4-state Potts model on the diamond lattice, with J₁, J₂, J₃ and J₄

The infinite diamond lattice has sites (0,0,0), (1,1,1), repeated with periods (2,2,0), (2,0,2) and (0,2,2), with metric R² = x² + y² + z². Each site has one of 4 colours s, and H = Σ J δ(sᵢ, sⱼ), counting each pair once, with couplings labelled by symmetry class.

class | R² | example | pairs per site
1 | 3 | (0,0,0) to (1,1,1) | 2
2 | 8 | (0,0,0) to (2,2,0) | 6
3 | 11 | (0,0,0) to (−3,1,1) | 6
4 | 16 | (0,0,0) to (4,0,0) | 3

Bound the ground-state energy per site, E₀, for (J₁, J₂, J₃, J₄) = (−3, 3, 1, 3), (4, −1, −1, 2), (20, 5, 4, 1), (4, 3, −2, 2), (4, 2, 1, 1) and (20, 13, −18, −10).

With spatial averages P = ⟨δ(sᵢ, sⱼ)⟩, the energy per site is E = 2J₁P₁ + 6J₂P₂ + 6J₃P₃ + 3J₄P₄. An inequality that holds in every state of a small cluster can be averaged over all the cluster's symmetry images. That makes it a linear constraint on these moments in any configuration, periodic or not. Below, a, b, c, … are the values on a cluster's sites, in order, and brackets give the classes of their pairs. Each step adds a constraint that the last optimum violates, and minimizes E again. The steps were picked from a wider search, with the final certificate known.

For (−3, 3, 1, 3), E = −6P₁ + 18P₂ + 6P₃ + 9P₄. Term by term, E ≥ −6 at the moments (P₁, P₂, P₃, P₄) = (1, 0, 0, 0).
On the triangle a (0,0,0), b (2,2,0), c (1,1,1) [ac, bc in class 1; ab in 2], weights 1, 1, −1 give ⟨Σ N²⟩ = 3 − 4P₁ + 2P₂ ≥ 1, or L₁ = 1 − 2P₁ + P₂ ≥ 0. Here N is the total weight of the sites of one colour, and 4 integers with a given sum have the least Σ N² when as equal as possible. It was −1 at the last optimum; now linear programming gives E ≥ −3 at (1/2, 0, 0, 0).
On the tetrahedron a (0,0,0), b (2,2,0), c (1,1,1), d (2,0,2) [ac, bc, cd in 1; ab, ad, bd in 2], weights 1, 1, −1, 1 give ⟨Σ N²⟩ = 4 − 6P₁ + 6P₂ ≥ 1+1, or L₂ = 1 − 3P₁ + 3P₂ ≥ 0. It was −1/2; now E ≥ −2 at (1/3, 0, 0, 0).
On a (2,−2,0), b (0,0,0), c (4,0,0), d (2,2,0), e (2,0,2) [ab, ac, ae, bd, be, cd, ce, de in 2; ad, bc in 4], unit weights give ⟨Σ N²⟩ = 5 + 16P₂ + 4P₄ ≥ 4+1+1+1, or L₃ = −1 + 8P₂ + 2P₄ ≥ 0. It was −1; now E ≥ −1/2 at (11/24, 1/8, 0, 0).
On the centred tetrahedron a (0,0,0), b (2,2,0), c (1,1,1), d (2,0,2), e (0,2,2) [ac, bc, cd, ce in 1; ab, ad, ae, bd, be, de in 2], weights 1, 1, −1, 1, 1 give ⟨Σ N²⟩ = 5 − 8P₁ + 12P₂ ≥ 1+1+1, or L₄ = 1 − 4P₁ + 6P₂ ≥ 0. It was −1/12; now E ≥ −3/8 at (7/16, 1/8, 0, 0).
On the regular octahedron a (2,0,−2), b (2,−2,0), c (0,0,0), d (4,0,0), e (2,2,0), f (2,0,2) [ab, ac, ad, ae, bc, bd, bf, ce, cf, de, df, ef in 2; af, be, cd in 4], unit weights give ⟨Σ N²⟩ = 6 + 24P₂ + 6P₄ ≥ 4+4+1+1, or L₅ = −2 + 12P₂ + 3P₄ ≥ 0. It was −1/2; now E ≥ 0 at (1/2, 1/6, 0, 0).
The certificate is E = 2L₂ + L₅ + 6P₃ + 6P₄, in which no term is negative. From above, a search of periodic cells suggests colour 1 at (0,0,0), (1,1,1); colour 2 at (2,2,0), (3,3,1); colour 3 at (0,2,2), (1,3,3); otherwise colour 4, with periods (2,0,2), (2,4,−2), (−2,4,2) (8-site cell). Per cell 8 of 16, 8 of 48, 0 of 48 and 0 of 24 pairs are alike, which matches the optimum, so E₀ = 0.
Relative to the ordering energy (a uniformly random configuration’s energy minus this one’s), 27/4, the gap went 89%, 44%, 30%, 7.4%, 5.6%, 0, and dropping one constraint reopens it to 5.6% (L₅). Dropping just L₂ costs nothing. The simpler choice of colour 1 where x + y − z ≡ 0, 1 mod 8; otherwise colour 2 (4-site cell) has moments (3/4, 1/2, 1/4, 0), so the certificate's nonzero terms are L₂ = 1/4, L₅ = 4 and P₃ = 1/4, and it lies 2·(1/4) + 4 + 6·(1/4) = 6 above the lower bound.

For (4, −1, −1, 2), E = 8P₁ − 6P₂ − 6P₃ + 6P₄. With L₁ to L₅, E ≥ −12 at (0, 1, 1, 0).
On (0,0,0), (−2,2,0), (1,1,1) [ac in 1; ab in 2; bc in 3], weights 1, −1, 1 give ⟨Σ N²⟩ = 3 + 2P₁ − 2P₂ − 2P₃ ≥ 1, or L₆ = 1 + P₁ − P₂ − P₃ ≥ 0. It was −1; now E ≥ −6 at (0, 1, 0, 0).
On (0,0,0), (4,0,0), (2,2,0) [ac, bc in 2; ab in 4], weights 1, 1, −1 give ⟨Σ N²⟩ = 3 − 4P₂ + 2P₄ ≥ 1, or L₇ = 1 − 2P₂ + P₄ ≥ 0. It was −1, but (0, 1/2, 1/2, 0) still reaches −6.
On a (3,1,−1), b (0,0,0), c (4,0,0), d (2,2,0), e (1,1,1), with [ab] for δ(a, b), add these lines, whose means follow the arrows:
  [ac] + [ad] + [be] + [de] → 4P₁
  −([ae] + [bd] + [cd]) → −3P₂
  −([ab] + [ce]) → −2P₃
  [bc] → P₄
Over 4⁵ states the least sum is −2, so L₈ = 2 + 4P₁ − 3P₂ − 2P₃ + P₄ ≥ 0. It was −1/2; now E ≥ −35/6 at (1/12, 1/6, 11/12, 0).
On (0,0,0), (2,2,0), (3,−1,1) [ab in 2; ac, bc in 3], weights 1, 1, −1 give ⟨Σ N²⟩ = 3 + 2P₂ − 4P₃ ≥ 1, or L₉ = 1 + P₂ − 2P₃ ≥ 0. It was −2/3; now E ≥ −11/2 at (1/4, 1/2, 3/4, 0).
The certificate is E + 11/2 = 2L₆ + (3/2)L₈ + (1/2)L₉ + (9/2)P₄. Take colour 1 where x + y − z ≡ 0, 5 mod 8; otherwise colour 2 (4-site cell). Per cell 2 of 8, 12 of 24, 18 of 24 and 0 of 12 pairs are alike, which matches the optimum, so E₀ = −11/2.
Relative to the ordering energy, 1/2 + 11/2 = 6, the gap went 108%, 8.3%, 8.3%, 5.6%, 0, and dropping one constraint reopens it to 8.3% (L₈) or 5.6% (L₉). Dropping just L₆ costs nothing. For general couplings the multipliers are −4J₁ − 12J₂ − 6J₃ on L₆, (3J₁ + 6J₂ + 3J₃)/2 on L₈, (J₁ + 6J₂ − 3J₃)/2 on L₉ and (6J₄ − 3J₁ − 6J₂ − 3J₃)/2 on P₄. Varying J₂ alone, the proof holds for −7/6 ≤ J₂ ≤ −5/6.

For (20, 5, 4, 1), E = 40P₁ + 30P₂ + 24P₃ + 3P₄. With L₁ to L₉, E ≥ 2 at (0, 0, 0, 2/3).
On a (1,−1,−1), b (0,0,0), c (2,2,0), d (1,1,1), e (2,0,2) [ab, bd, cd, de in 1; ad, bc, be, ce in 2; ac, ae in 3], unit weights give ⟨Σ N²⟩ = 5 + 8P₁ + 8P₂ + 4P₃ ≥ 4+1+1+1, or L₁₀ = −1 + 4P₁ + 4P₂ + 2P₃ ≥ 0. It was −1; now E ≥ 15/2 at (0, 1/4, 0, 0).
On a (3,1,−1), b (0,0,0), c (4,0,0), d (2,2,0), e (1,1,1) [ac, ad, be, de in 1; ae, bd, cd in 2; ab, ce in 3; bc in 4], unit weights give ⟨Σ N²⟩ = 5 + 8P₁ + 6P₂ + 4P₃ + 2P₄ ≥ 4+1+1+1, or L₁₁ = −1 + 4P₁ + 3P₂ + 2P₃ + P₄ ≥ 0. It was −1/4; now E ≥ 33/4 at (0, 1/4, 0, 1/4).
On the octahedron a (1,−1,−1), b (2,−2,0), c (0,0,0), d (3,−1,1), e (1,1,1), f (2,0,2) [ab, ac, bd, ce, df, ef in 1; ad, ae, bc, bf, cf, de in 2; af, be, cd in 3], unit weights give ⟨Σ N²⟩ = 6 + 12P₁ + 12P₂ + 6P₃ ≥ 4+4+1+1, or L₁₂ = −2 + 6P₁ + 6P₂ + 3P₃ ≥ 0. It was −1/2; now E ≥ 10 at (0, 1/3, 0, 0).
On a (1,−1,−1), b (0,0,0), c (4,0,0), d (2,2,0), e (3,−1,1), f (1,1,1) [ab, bf, ce, df in 1; ae, af, bd, cd, ef in 2; ac, ad, be, cf, de in 3; bc in 4], unit weights give ⟨Σ N²⟩ = 6 + 8P₁ + 10P₂ + 10P₃ + 2P₄ ≥ 4+4+1+1, or L₁₃ = −2 + 4P₁ + 5P₂ + 5P₃ + P₄ ≥ 0. It was −1/3; now E ≥ 11 at (0, 1/3, 0, 1/3).
On a (1,−1,−1), b (3,1,−1), c (2,−2,0), d (0,0,0), e (4,0,0), f (2,2,0), g (3,−1,1), k (1,1,1), l (2,0,2) [ac, ad, be, bf, cg, dk, eg, fk, gl, kl in 1; ab, ag, ak, bg, bk, cd, ce, cl, df, dl, ef, el, fl, gk in 2; ae, af, al, bc, bd, bl, ck, dg, ek, fg in 3; cf, de in 4], unit weights give ⟨Σ N²⟩ = 9 + 20P₁ + 28P₂ + 20P₃ + 4P₄ ≥ 9+4+4+4, or L₁₄ = −3 + 5P₁ + 7P₂ + 5P₃ + P₄ ≥ 0. It was −1/3; now E ≥ 12 at (0, 1/3, 0, 2/3).
The certificate is E − 12 = (3/2)L₁₂ + 3L₁₄ + 16P₁ + (9/2)P₃. Take colour 1 where 2x + z ≡ 0, 2 mod 8; colour 2 for 4, 6; colour 3 for 3, 5; otherwise colour 4 (8-site cell). Per cell 0 of 16, 16 of 48, 0 of 48 and 16 of 24 pairs are alike, which matches the optimum, so E₀ = 12.
Relative to the ordering energy, 97/4 − 12 = 49/4, the gap went 82%, 37%, 31%, 16%, 8.2%, 0, and dropping one constraint reopens it to 3.5% (L₁₂) or 8.2% (L₁₄). For general couplings the multipliers are (2J₂ − 7J₄)/2 on L₁₂, 3J₄ on L₁₄, 2J₁ − 6J₂ + 6J₄ on P₁ and (12J₃ − 6J₂ − 9J₄)/2 on P₃. Varying J₂ alone, the proof holds for 7/2 ≤ J₂ ≤ 13/2.

For (4, 3, −2, 2), E = 8P₁ + 18P₂ − 12P₃ + 6P₄. With L₁ to L₁₄, E ≥ −4 at (0, 1/6, 7/12, 0).
On the tetrahedron a (3,1,−1), b (2,−2,0), c (0,0,0), d (2,0,2) [bc, bd, cd in 2; ab, ac, ad in 3], weights −1, 1, 1, 1 give ⟨Σ N²⟩ = 4 + 6P₂ − 6P₃ ≥ 1+1, or L₁₅ = 1 + 3P₂ − 3P₃ ≥ 0. It was −1/4; now E ≥ −3 at (0, 1/6, 1/2, 0).
The certificate is E + 3 = (1/2)L₅ + 4L₁₅ + 8P₁ + (9/2)P₄. Take colour 1 at (0,0,0), (1,5,1); colour 2 at (2,2,0), (1,3,3); colour 3 at (0,4,0), (1,1,1); otherwise colour 4, with periods (2,0,2), (2,4,−2), (−2,4,2) (8-site cell). Per cell 0 of 16, 8 of 48, 24 of 48 and 0 of 24 pairs are alike, which matches the optimum, so E₀ = −3.
Relative to the ordering energy, 5 + 3 = 8, the gap went 13%, 0, and dropping one constraint reopens it to 3.1% (L₅) or 13% (L₁₅). As P₂ = 1/6 + (1/12)L₅ − (1/4)P₄, any configuration within ε of E₀ has 1/6 − (1/18)ε ≤ P₂ ≤ 1/6 + (1/6)ε.

For (4, 2, 1, 1), E = 8P₁ + 12P₂ + 6P₃ + 3P₄. With L₁ to L₁₅, E ≥ 21/5 at (0, 1/6, 11/30, 0).
On a (2,0,−2), b (1,−1,−1), c (3,1,−1), d (2,−2,0), e (0,0,0), f (4,0,0), g (2,2,0), k (3,−1,1), l (1,1,1), m (2,0,2) [ab, ac, bd, be, cf, cg, dk, el, fk, gl, km, lm in 1; ad, ae, af, ag, bc, bk, bl, ck, cl, de, df, dm, eg, em, fg, fm, gm, kl in 2; ak, al, bf, bg, bm, cd, ce, cm, dl, ek, fl, gk in 3; am, dg, ef in 4], unit weights give ⟨Σ N²⟩ = 10 + 24P₁ + 36P₂ + 24P₃ + 6P₄ ≥ 9+9+4+4, or L₁₆ = −8 + 12P₁ + 18P₂ + 12P₃ + 3P₄ ≥ 0. It was −3/5; now E ≥ 9/2 at (0, 1/6, 5/12, 0).
The certificate is E − 9/2 = (1/4)L₅ + (1/2)L₁₆ + 2P₁ + (3/4)P₄. Take colour 1 where x + 3y − z ≡ 0, 7 mod 16; colour 2 for 4, 11; colour 3 for 3, 12; otherwise colour 4 (8-site cell). Per cell 0 of 16, 8 of 48, 20 of 48 and 0 of 24 pairs are alike, which matches the optimum, so E₀ = 9/2.
Relative to the ordering energy, 29/4 − 9/2 = 11/4, the gap went 11%, 0, and dropping one constraint reopens it to 3.6% (L₅) or 11% (L₁₆). The simpler choice of colour 1 where x + y − z ≡ 0 mod 8; colour 2 for 1; colour 3 for 4; otherwise colour 4 (4-site cell) has moments (0, 1/2, 0, 0), so the certificate's nonzero terms are L₅ = 4 and L₁₆ = 1, and it lies (1/4)·4 + (1/2)·1 = 3/2 above the lower bound.

For (20, 13, −18, −10), E = 40P₁ + 78P₂ − 108P₃ − 30P₄. With L₁ to L₁₆, E ≥ −76 at (0, 1/3, 2/3, 1).
On (0,0,0), (4,0,0), (1,1,1) [ac in 1; bc in 3; ab in 4], weights 1, −1, 1 give ⟨Σ N²⟩ = 3 + 2P₁ − 2P₃ − 2P₄ ≥ 1, or L₁₇ = 1 + P₁ − P₃ − P₄ ≥ 0. It was −2/3; now E ≥ −56 at (0, 1/9, 4/9, 5/9).
On a (1,−1,−1), b (0,0,0), c (4,0,0), d (1,1,1) [ab, bd in 1; ad in 2; ac, cd in 3; bc in 4], weights 1, 1, −1, 1 give ⟨Σ N²⟩ = 4 + 4P₁ + 2P₂ − 4P₃ − 2P₄ ≥ 1+1, or L₁₈ = 1 + 2P₁ + P₂ − 2P₃ − P₄ ≥ 0. It was −1/3; now E ≥ −158/3 at (1/3, 1/18, 7/18, 17/18).
On a (0,0,0), b (4,0,0), c (1,1,1), d (0,2,2), e (4,2,2) [ac, cd in 1; ad, be in 2; bc, ce in 3; ab, de in 4; ae, bd in a further class 6, with R² = 24], weights 1, −1, 1, 1, −1 give ⟨Σ N²⟩ = 5 + 4P₁ + 4P₂ − 4P₃ − 4P₄ − 4P₆ ≥ 1, or 1 + P₁ + P₂ − P₃ − P₄ − P₆ ≥ 0. On a (2,0,−2), b (1,−1,−1), c (4,0,0), d (2,2,0), e (3,−1,1), f (1,1,1), g (0,−2,2) [ab, ce, df in 1; ac, ad, be, bf, cd, ef in 2; ae, af, bc, bd, bg, cf, de, eg, fg in 3; ag, cg, dg in 6], weights 1, −1, 1, 1, −1, −1, 1 give ⟨Σ N²⟩ = 7 − 6P₁ + 12P₂ − 18P₃ + 6P₆ ≥ 1, or 1 − P₁ + 2P₂ − 3P₃ + P₆ ≥ 0. Adding these two cancels P₆ and leaves L₁₉ = 2 + 3P₂ − 4P₃ − P₄ ≥ 0. It was −1/3; now E ≥ −148/3 at (1/6, 0, 1/3, 2/3).
The certificate is E + 148/3 = (28/3)L₁₅ + 20L₁₈ + 10L₁₉. Take colour 1 at (0,0,0), (1,1,1); colour 2 at (2,0,2), (3,1,3); colour 3 at (3,3,1), (0,2,2); otherwise colour 4, with periods (4,0,0), (0,4,0), (0,0,4) (8-site cell). Per cell 4 of 16, 0 of 48, 12 of 48 and 24 of 24 pairs are alike, and the moments are (1/4, 0, 1/4, 1), so −148/3 ≤ E₀ ≤ −47. The gap, (28/3)·(1/4) = 7/3, comes from L₁₅ = 1/4. The search did not close it.
Relative to the ordering energy, −5 + 47 = 42, the gap went 69%, 21%, 13%, 5.6%, and dropping one constraint widens it to 12% (L₁₅), 21% (L₁₈) or 13% (L₁₉). The simpler choice of colour 1 where x + y − z ≡ 0, 5 mod 8; otherwise colour 2 (4-site cell) has moments (1/4, 1/2, 3/4, 0), so the certificate's nonzero terms are L₁₅ = 1/4, L₁₈ = 1/2 and L₁₉ = 1/2, and it lies (28/3)·(1/4) + 20·(1/2) + 10·(1/2) = 52/3 above the lower bound.

The searches whose results were kept took 0.6 s.